Low levels of a sum of two powers, bounded by tangent power laws

In the continuum in three dimensions, H = −∇² + V(r) (ħ = 1, mass ½), with V(r) = r^(5/2) + 4r. A level (n,ℓ) has n radial nodes and angular momentum ℓ. Bound (0,0), (0,1), (1,0), (0,2), (1,1), (2,0), (0,4), (1,3) and (3,0), with errors relative to each level's kinetic energy.

Bounds are rounded outwards (lower ones down, upper ones up). Errors and gaps come from the printed numbers.

Here V′ = 4 + 2.5r^(3/2) is positive, and V″ = 3.75√r. If V is a convex function of h(r), each tangent c + a h lies below V and bounds every level from below, by min–max. Concavity gives upper bounds. Any contact radius t is valid. The tables round the best t, and give the tangent's a and c, the level in the potential a h, and the bound that results. Errors are measured from the middle of the node count's intervals, in the last table.

For h = −1/r, rV″ + 2V′ = 8 + 8.75r^(3/2) is positive, so V is convex in h. Then a = 4t² + 2.5t^(7/2) and c = 8t + 3.5t^(5/2). The Coulomb levels give E ≥ c − 0.25a²/N², with N = n + ℓ + 1. This is best where t³V′ = 4t³ + 2.5t^(9/2) equals 2N².
level | N | t | a | c | level of a h | lower | error
(0,0) | 1 | 0.71 | 2.7704 | 7.167 | −1.919 | 5.24 | 62%
(0,1) | 2 | 1.06 | 7.560 | 12.529 | −3.572 | 8.95 | 37%
(1,0) | 2 | 1.06 | 7.560 | 12.529 | −3.572 | 8.95 | 82%
(0,2) | 3 | 1.32 | 13.57576 | 17.567 | −5.119 | 12.44 | 27%
(1,1) | 3 | 1.32 | 13.57576 | 17.567 | −5.119 | 12.44 | 64%
(2,0) | 3 | 1.32 | 13.57576 | 17.567 | −5.119 | 12.44 | 88%
(0,4) | 5 | 1.73 | 28.9972 | 27.6179 | −8.4084 | 19.20 | 18%
(1,3) | 5 | 1.73 | 29.00 | 27.62 | −8.41 | 19.2 | 45%
(3,0) | 4 | 1.54 | 20.82 | 22.62 | −6.77 | 15.8 | 91%

For h = r, V″ = 3.75√r is positive, so V is convex in h. Then a = 4 + 2.5t^(3/2) and c = −1.5t^(5/2). By scaling, E ≥ c + ε a^(2/3), where ε is a node-count bound for −∇² + r.
level | ε | t | a | c | level of a h | lower | error
(0,0) | 2.3381 | 0.86 | 5.994 | −1.029 | 7.715 | 6.68 | 9.1%
(0,1) | 3.3612 | 1.16 | 7.1234 | −2.1739 | 12.4438 | 10.26 | 7.2%
(1,0) | 4.0879 | 1.36 | 7.9650 | −3.235 | 16.304 | 13.06 | 13%
(0,2) | 4.2481 | 1.41 | 8.1857 | −3.541 | 17.254 | 13.71 | 5.8%
(1,1) | 4.8844 | 1.57 | 8.9180 | −4.633 | 21.005 | 16.37 | 12%
(2,0) | 5.5205 | 1.73 | 9.6886 | −5.905 | 25.089 | 19.18 | 15%
(0,4) | 5.7944 | 1.79 | 9.9871 | −6.430 | 26.872 | 20.44 | 4.3%
(1,3) | 6.3321 | 1.92 | 10.65 | −7.66 | 30.65 | 22.9 | 11%
(3,0) | 6.7867 | 2 | 11.07 | −8.49 | 33.71 | 25.2 | 17%

For h = r³, rV″ − 2V′ = −8 − 1.25r^(3/2) is negative, so V is concave in h. Then a = (8/t² + 5/√t)/6 and c = 8t/3 + t^(5/2)/6. By scaling, E ≤ c + ε a^(2/5), where ε is a node-count bound for −∇² + r³.
level | ε | t | a | c | level of a h | upper | error
(0,0) | 3.4506 | 0.94 | 2.3685 | 2.649 | 4.872 | 7.53 | 22%
(0,1) | 6.1919 | 1.23 | 1.6327 | 3.560 | 7.533 | 11.10 | 12%
(1,0) | 9.5221 | 1.48 | 1.2937 | 4.391 | 10.555 | 14.95 | 19%
(0,2) | 9.1491 | 1.46 | 1.3152 | 4.323 | 10.209 | 14.54 | 8.1%
(1,1) | 12.759 | 1.69 | 1.1079 | 5.125 | 13.293 | 18.42 | 15%
(2,0) | 16.37 | 1.88 | 0.98502 | 5.821 | 16.271 | 22.10 | 17%
(0,4) | 15.536 | 1.83 | 1.0142 | 5.635 | 15.624 | 21.26 | 4.6%
(1,3) | 19.536 | 2 | 0.9226 | 6.28 | 18.92 | 25.2 | 10%
(3,0) | 23.746 | 2.2 | 0.8373 | 7.06 | 22.12 | 29.2 | 15%

A validated node count gives the true levels. They are shown with the gap between the best bounds above, the uncertified kinetic energy and mean radius, and the local power 1 + rV″/V′ there:
level | E between | envelope gap | ⟨T⟩ | ⟨r⟩ | power
(0,0) | 6.930 and 6.931 | 31% | 2.74 | 0.833 | 1.48
(0,1) | 10.575 and 10.576 | 19% | 4.36 | 1.14 | 1.65
(1,0) | 13.833 and 13.834 | 32% | 5.95 | 1.30 | 1.72
(0,2) | 14.058 and 14.059 | 14% | 5.97 | 1.38 | 1.75
(1,1) | 17.291 and 17.292 | 27% | 7.60 | 1.51 | 1.81
(2,0) | 20.568 and 20.569 | 32% | 9.25 | 1.63 | 1.85
(0,4) | 20.839 and 20.840 | 8.9% | 9.22 | 1.77 | 1.89
(1,3) | 24.10 and 24.11 | 21% | 10.9 | 1.86 | 1.92
(3,0) | 27.28 and 27.29 | 32% | 12.6 | 1.91 | 1.93

Of the eight steps between these levels in order of energy, the envelopes prove (0,0) < (0,1), (0,1) < (1,0), (0,2) < (1,1), (1,1) < (2,0) and (0,4) < (1,3). Convexity in −1/r itself (Baumgartner–Grosse–Martin) puts (1,0) above (0,1), (1,1) above (0,2), (2,0) above (1,1) and (1,3) above (0,4), in fact by 3.3, 3.2, 3.3 and 3.3.